Lower bounds from smaller clusters, for charges (+2, +1, −1, −1, −2) of masses (∞, 10, 5, 3, 1)

Five point charges move in continuous three-dimensional space, with H = Σ pᵢ²/2mᵢ + Σᵢ<ⱼ qᵢqⱼ/rᵢⱼ and ħ = 1. Particles 1 to 5 have charges +2, +1, −1, −1, −2 and masses ∞, 10, 5, 3, 1. E is the bottom of the spectrum. Labels such as 13 name groups of particles. Bound E by splitting H.

Bounds are rounded outwards (lower ones down, upper ones up). Gaps, and percentages of them, come from the printed numbers.

If H is split into pieces, E is at least the sum of their ground energies. An attraction −g/r with kinetic energy νk²/2, where the momentum k is conjugate to the separation, has the ground energy −g²/(2ν). An isolated pair has ν = 1/mᵢ + 1/mⱼ:
attracting pairs | g | ν | energy alone
13 | 2 | 0.2 | −10
14 | 2 | 1/3 | −6
15 | 4 | 1 | −8
23 | 1 | 0.3 | −5/3
24 | 1 | 13/30 | −15/13
25 | 2 | 1.1 | −20/11

Drop the repulsions (12, 34, 35, 45) and divide each particle's kinetic energy equally among its attractions. Rounded down, the pairs get ν₁₃ = 0.1; ν₁₄ = 1/6; ν₁₅ = 0.5; ν₂₃ = 2/15; ν₂₄ = 0.2; ν₂₅ = 8/15, so E ≥ −½[4/0.1 + 4/(1/6) + 16/0.5 + 1/(2/15) + 1/0.2 + 4/(8/15)] = −58.000. Better, particle 2 gives all to 23; 3 gives all to 13; 4 gives 0.67 to 14 and 0.33 to 24; 5 gives 0.67 to 15 and 0.33 to 25. Then ν₁₃ = 0.2; ν₁₄ = 0.2233; ν₁₅ = 0.67; ν₂₃ = 0.1; ν₂₄ = 0.11; ν₂₅ = 0.33, and E ≥ −½[4/0.2 + 4/0.2233 + 16/0.67 + 1/0.1 + 1/0.11 + 4/0.33] ≥ −46.503.

Any combination Σcₙpₙ with cⱼ − cᵢ = 1 (and c₁ = 0) is conjugate to the separation of i and j. A semidefinite program picks
k₁₃ = 0.148p₂ + p₃ + 0.027p₄ + 0.037p₅, ν₁₃ = 0.1787
k₁₄ = 0.098p₂ + 0.012p₃ + p₄ + 0.025p₅, ν₁₄ = 0.268
k₁₅ = 0.071p₂ + 0.008p₃ + 0.013p₄ + p₅, ν₁₅ = 0.747
k₂₃ = −0.603p₂ + 0.397p₃ − 0.091p₄ − 0.127p₅, ν₂₃ = 0.1309
k₂₄ = −0.375p₂ − 0.037p₃ + 0.625p₄ − 0.078p₅, ν₂₄ = 0.1612
k₂₅ = −0.218p₂ − 0.021p₃ − 0.032p₄ + 0.782p₅, ν₂₅ = 0.407
To three decimals, Σνk² is 0.1p₂² + 0.2p₃² + 0.333p₄² + 0.999p₅², and twice the kinetic energy is 0.1p₂² + 0.2p₃² + 0.333p₄² + p₅². Unrounded, the latter minus the former is positive semidefinite. So E ≥ −½[4/0.1787 + 4/0.268 + 16/0.747 + 1/0.1309 + 1/0.1612 + 4/0.407] ≥ −41.200.

A triple can also keep part of a repulsion. Each takes a positive part of the kinetic form, which fixes its three ν (rounded here, with their shares of the isolated values; the rest of each is spent in triples that lack that pair). Its energy is at least inf (hφ)/φ for its Hamiltonian h and any φ > 0 (Barta). Here log φ is a polynomial of 255 terms in compactified distances, and Bernstein expansions verify the infimum. With optimized shares:
134: potential −0.6/r₁₃ − 0.9/r₁₄ + 0.86/r₃₄, with ν₁₃ = 0.05562 (28%), ν₁₄ = 0.12444 (37%), ν₃₄ = 0.15671 (29%). Its pair 14 alone would have −3.255, and the triple is above −3.2800.
135: potential −0.9/r₁₃ − 1.96/r₁₅ + 1.7/r₃₅, with ν₁₃ = 0.08504 (43%), ν₁₅ = 0.39285 (39%), ν₃₅ = 0.44141 (37%). Its pair 15 alone would have −4.889, and the triple is above −4.9193.
145: potential −0.88/r₁₄ − 1.16/r₁₅ + 1.16/r₄₅, with ν₁₄ = 0.1376 (41%), ν₁₅ = 0.2391 (24%), ν₄₅ = 0.3924 (29%). Its pair 15 alone would have −2.814, and the triple is above −2.8399.
234: potential −0.11/r₂₃ − 0.13/r₂₄ + 0.14/r₃₄, with ν₂₃ = 0.02026 (6.8%), ν₂₄ = 0.02717 (6.3%), ν₃₄ = 0.00092 (0.17%). Its pair 24 alone would have −0.3110, and the triple is above −0.3149.
235: potential −0.18/r₂₃ − 0.28/r₂₅ + 0.3/r₃₅, with ν₂₃ = 0.03003 (10%), ν₂₅ = 0.07267 (6.6%), ν₃₅ = 0.00927 (0.77%). Its pair 23 alone would have −0.5395, and the triple is above −0.5414.
245: potential −0.61/r₂₄ − 0.78/r₂₅ + 0.84/r₄₅, with ν₂₄ = 0.1196 (28%), ν₂₅ = 0.1956 (18%), ν₄₅ = 0.0159 (1.2%). Its pair 25 alone would have −1.555, and the triple is above −1.5689.
123: potential −0.5/r₁₃ − 0.71/r₂₃ + 0.76/r₁₂, with ν₁₃ = 0.05685 (28%), ν₂₃ = 0.11464 (38%), ν₁₂ = 0.01038 (10%). Its pair 23 alone would have −2.199, and the triple is above −2.2265.
124: potential −0.22/r₁₄ − 0.26/r₂₄ + 0.3/r₁₂, with ν₁₄ = 0.04339 (13%), ν₂₄ = 0.06060 (14%), ν₁₂ = 0.00143 (1.4%). Its pair 14 alone would have −0.5577, and the triple is above −0.5590.
125: potential −0.88/r₁₅ − 0.94/r₂₅ + 0.94/r₁₂, with ν₁₅ = 0.2832 (28%), ν₂₅ = 0.3141 (29%), ν₁₂ = 0.0008 (0.80%). Its pair 25 alone would have −1.407, and the triple is above −1.6299.
So E ≥ −3.2800 − 4.9193 − 2.8399 − 0.3149 − 0.5414 − 1.5689 − 2.2265 − 0.5590 − 1.6299 ≥ −17.880.

From above, 300 correlated Gaussians give E ≤ −14.208, in ball arithmetic. Relative to that energy:
pieces | E ≥ | gap | seconds
pairs, equal shares | −58.000 | 308% | –
pairs, tuned shares | −46.503 | 227% | –
pairs, mixed momenta | −41.200 | 190% | 0.06
triples | −17.880 | 26% | 210
Thus −17.880 ≤ E ≤ −14.208, from the row for triples. Triples close 86% of the gap that pairs leave.

The rest is uncertified. The triples' own trial energies add up to −17.728, so up to about 4.1% of their gap comes from bounding them, and the rest from the splitting. With the repulsions dropped, the best triples would give about −39.8. In the Gaussian state the repulsion is 3.60 (12), 2.65 (34), 3.66 (35) and 2.68 (45), or 47% of the pairs' gap of 26.992. Each triple's mean in that state exceeds its bound. The last column is the loss, relative to |E|, of the best splitting without that triple and its copies.
triple | mean | excess, over all copies | loss without it
134 | −3.0531 | 0.2269 | 11%
135 | −4.5184 | 0.4009 | 22%
145 | −2.2462 | 0.5937 | 11%
234 | 0.0310 | 0.3459 | under 0.5%
235 | −0.0911 | 0.4503 | 1.1%
245 | −0.8239 | 0.7450 | 5.8%
123 | −2.0669 | 0.1596 | 14%
124 | −0.3801 | 0.1789 | 2.2%
125 | −1.0594 | 0.5705 | 13%

The relaxations' optimal ⟨1/r⟩, beside the Gaussian state's:
pairs | coupling | pairs' optimum | triples' optimum | Gaussians
12 | +2 | dropped | 1.4 | 1.80
13 | −2 | 11.2 | 6.4 | 9.34
14 | −2 | 7.46 | 3.7 | 3.30
15 | −4 | 5.35 | 2.6 | 2.06
23 | −1 | 7.64 | 3.3 | 1.83
24 | −1 | 6.20 | 2.8 | 1.86
25 | −2 | 4.91 | 2.4 | 1.91
34 | +1 | dropped | 0.74 | 2.65
35 | +2 | dropped | 0.62 | 1.83
45 | +2 | dropped | 0.57 | 1.34